Self-gravitating matter in 2D: 15 fermions (8 up, 7 down)

In the 2D continuum, with ħ = G = m = 1, 15 fermions (8 up, 7 down) have H = Σ pᵢ²/2 − Σ 1/rᵢⱼ, with 105 pairs. Bound the lowest energy E at zero total momentum.

Final and intermediate bounds are rounded outwards (lower ones down, upper ones up). Gaps come from the printed bounds.

1. Pairs. Since Σ pᵢ² = Σ (pᵢ − pⱼ)²/15, H is 2/15 of a sum over pairs of −∇² − 15/(2r), whose lowest even and odd levels are −225/4 and −25/4. Ignoring the Pauli principle, E ≥ −14·(225/4) = −787.5.
The swaps of internal states sum to at least the total content (column − row) of the Young diagram with rows 8, 7, which is 28 + 14 = 42. So on average at least 147/2 pairs are odd in space, and E ≥ −(2/15)((63/2)(225/4) + (147/2)(25/4)) = −297.5.

2. Each particle as a nucleus. Following Lévy-Leblond, H = Σᵢ Σⱼ (pⱼ²/28 − 1/(2rᵢⱼ)) over j ≠ i. For each i the other 14 are independent fermions with levels −7/(4n²), where n = 1/2, 3/2, 5/2, … has 1, 3, 5, … orbitals.
For 15 choices of i they fill the shells as 2, 6, 6, and Σ 1/n² = 2/(1/4) + 6/(9/4) + 6/(25/4) = 872/75.
So E ≥ −(7/4)·(15·(872/75)) = −305.2.

3. A determinant. Fill the unit oscillator's orbitals, labelled by right and left circular quanta: (0,0) (1,0) (0,1) (2,0) (1,1) (0,2) (2,1) (1,2) for spin up; (0,0) (1,0) (0,1) (2,0) (1,1) (0,2) (2,1) for spin down. The pair distribution follows from the form factors ⟨a|e^(ik·r)|b⟩, quoted without e^(−x/2), where x = k²/2. Each mode contributes the Laguerre polynomial Lₙ(y) on the diagonal, and the squared modulus (m!/n!)y^(n−m)[Lₘ^(n−m)(y)]² between m < n quanta, with y = x/2.
The diagonal form factors sum to 15 − 25x/2 + 23x²/8 − 3x³/16, whose square is 225 − 375x + 485x²/2 − 155x³/2 + 829x⁴/64 − 69x⁵/64 + 9x⁶/256.
Exchange removes the sum of all squared moduli, 8 + 11x²/2 − 2x³ + 29x⁴/32 − 5x⁵/32 + x⁶/64 (spin up) and 7 + 15x²/4 − x³/2 + 13x⁴/64 − x⁵/64 + x⁶/256 (spin down).
Halving the rest, Σ⟨e^(ik·rᵢⱼ)⟩ = (105 − 375x/2 + 933x²/8 − 75x³/2 + 379x⁴/64 − 29x⁵/64 + x⁶/128)e^(−x). By Fourier transformation, xʲe^(−x) adds to ⟨rˢ⟩ the Gaussian's value times (−s/2)(1 − s/2)…(j − 1 − s/2).
In Σ⟨1/rᵢⱼ⟩ the powers of x count as 1, 1/2, 3/4, 15/8, … times √(π/2), which gives (105 − 375/4 + 2799/32 − 1125/16 + 39795/1024 − 27405/2048 + 10395/8192)·√(π/2) ≥ 69.127.
No particle can lose a quantum, so the centre of mass is in its ground state, and the relative motion has the oscillator energy 25 + 14 = 39, half of it kinetic.
The best dilation gives E ≤ −69.127²/78 ≤ −61.26. Jensen's inequality with Σ⟨rᵢⱼ²⟩ = 585 would have given only −105³/(585·78) ≤ −25.36.

Result: −297.5 ≤ E ≤ −61.26. Relative to the trial state's total binding, 61.26, the gaps are 1186% (pairs), 386% (even and odd pairs) and 398% (Lévy-Leblond). As bosons in one Gaussian, the 15 would reach −(105·√(π/2))²/28 ≤ −618.50, so the Pauli principle costs at least 321.

Second case. With ħ = G = m = 1, 15 fermions with 4, 4, 4 and 3 in four internal states have H = Σ pᵢ²/2 − Σ 1/rᵢⱼ, with 105 pairs.

1. Pairs. Since Σ pᵢ² = Σ (pᵢ − pⱼ)²/15, H is 2/15 of a sum over pairs of −∇² − 15/(2r), whose lowest even and odd levels are −225/4 and −25/4. Ignoring the Pauli principle, E ≥ −14·(225/4) = −787.5.
The swaps of internal states sum to at least the total content (column − row) of the Young diagram with rows 4, 4, 4, 3, which is 6 + 2 − 2 − 6 = 0. So on average at least 105/2 pairs are odd in space, and E ≥ −(2/15)((105/2)(225/4) + (105/2)(25/4)) = −437.5.

2. Each particle as a nucleus. Following Lévy-Leblond, H = Σᵢ Σⱼ (pⱼ²/28 − 1/(2rᵢⱼ)) over j ≠ i. For each i the other 14 are independent fermions with levels −7/(4n²), where n = 1/2, 3/2, 5/2, … has 1, 3, 5, … orbitals.
For 15 choices of i they fill the shells as 4, 10, and Σ 1/n² = 4/(1/4) + 10/(9/4) = 184/9.
So E ≥ −(7/4)·(15·(184/9)) = −1610/3 ≥ −536.7.

3. A determinant. Fill the unit oscillator's orbitals, labelled by right and left circular quanta: (0,0) (1,0) (0,1) (1,1) for three internal states; (0,0) (1,0) (0,1) for one internal state. The squared form factors between different orbitals are x/2 for (0,0)(1,0), (0,0)(0,1); x²/4 for (0,0)(1,1), (1,0)(0,1); x/2 − x²/2 + x³/8 for (1,0)(1,1), (0,1)(1,1).
The diagonal form factors sum to 15 − 7x + 3x²/4, whose square is 225 − 210x + 143x²/2 − 21x³/2 + 9x⁴/16.
Exchange removes the sum of all squared moduli, 4 + x² + x⁴/16 (each of three internal states) and 3 + x² (one internal state).
Halving the rest, Σ⟨e^(ik·rᵢⱼ)⟩ = (105 − 105x + 135x²/4 − 21x³/4 + 3x⁴/16)e^(−x).
In Σ⟨1/rᵢⱼ⟩ the powers of x count as 1, 1/2, 3/4, 15/8, … times √(π/2), which gives (105 − 105/2 + 405/16 − 315/32 + 315/256)·√(π/2) ≥ 86.728.
No particle can lose a quantum, so the centre of mass is in its ground state, and the relative motion has the oscillator energy 14 + 14 = 28, half of it kinetic.
The best dilation gives E ≤ −86.728²/56 ≤ −134.3. Jensen's inequality with Σ⟨rᵢⱼ²⟩ = 420 would have given only −105³/(420·56) ≤ −49.2.

Result: −437.5 ≤ E ≤ −134.3. Relative to the trial state's total binding, 134.3, the gaps are 486% (pairs), 226% (even and odd pairs) and 300% (Lévy-Leblond). As bosons in one Gaussian, the 15 would reach −(105·√(π/2))²/28 ≤ −618.5, so the Pauli principle costs at least 181.

Third case. With ħ = G = m = 1, 15 fermions with 3, 3, 3, 2, 2 and 2 in six internal states have H = Σ pᵢ²/2 − Σ 1/rᵢⱼ, with 105 pairs.

1. Pairs. Since Σ pᵢ² = Σ (pᵢ − pⱼ)²/15, H is 2/15 of a sum over pairs of −∇² − 15/(2r), whose lowest even and odd levels are −225/4 and −25/4. Ignoring the Pauli principle, E ≥ −14·(225/4) = −787.5.
The swaps of internal states sum to at least the total content (column − row) of the Young diagram with rows 3, 3, 3, 2, 2, 2, which is 3 + 0 − 3 − 5 − 7 − 9 = −21. So on average at least 42 pairs are odd in space, and E ≥ −(2/15)(63·(225/4) + 42·(25/4)) = −507.5.

2. Each particle as a nucleus. Following Lévy-Leblond, H = Σᵢ Σⱼ (pⱼ²/28 − 1/(2rᵢⱼ)) over j ≠ i. For each i the other 14 are independent fermions with levels −7/(4n²), where n = 1/2, 3/2, 5/2, … has 1, 3, 5, … orbitals.
For 15 choices of i they fill the shells as 6, 8, and Σ 1/n² = 6/(1/4) + 8/(9/4) = 248/9.
So E ≥ −(7/4)·(15·(248/9)) = −2170/3 ≥ −723.4.

3. A determinant. Fill the unit oscillator's orbitals, labelled by right and left circular quanta: (0,0) (1,0) (0,1) for three internal states; (0,0) (1,0) for three internal states. The squared form factors between different orbitals are x/2 for (0,0)(1,0), (0,0)(0,1); x²/4 for (1,0)(0,1).
The diagonal form factors sum to 15 − 9x/2, whose square is 225 − 135x + 81x²/4.
Exchange removes the sum of all squared moduli, 3 + x² (each of three internal states) and 2 + x²/4 (each of three internal states).
Halving the rest, Σ⟨e^(ik·rᵢⱼ)⟩ = (105 − 135x/2 + 33x²/4)e^(−x).
In Σ⟨1/rᵢⱼ⟩ the powers of x count as 1, 1/2, 3/4 times √(π/2), which gives (105 − 135/4 + 99/16)·√(π/2) ≥ 97.053.
No particle can lose a quantum, so the centre of mass is in its ground state, and the relative motion has the oscillator energy 9 + 14 = 23, half of it kinetic.
The best dilation gives E ≤ −97.053²/46 ≤ −204.7. Jensen's inequality with Σ⟨rᵢⱼ²⟩ = 345 would have given only −105³/(345·46) ≤ −72.9.

Result: −507.5 ≤ E ≤ −204.7. Relative to the trial state's total binding, 204.7, the gaps are 285% (pairs), 148% (even and odd pairs) and 253% (Lévy-Leblond). As bosons in one Gaussian, the 15 would reach −(105·√(π/2))²/28 ≤ −618.5, so the Pauli principle costs at least 111.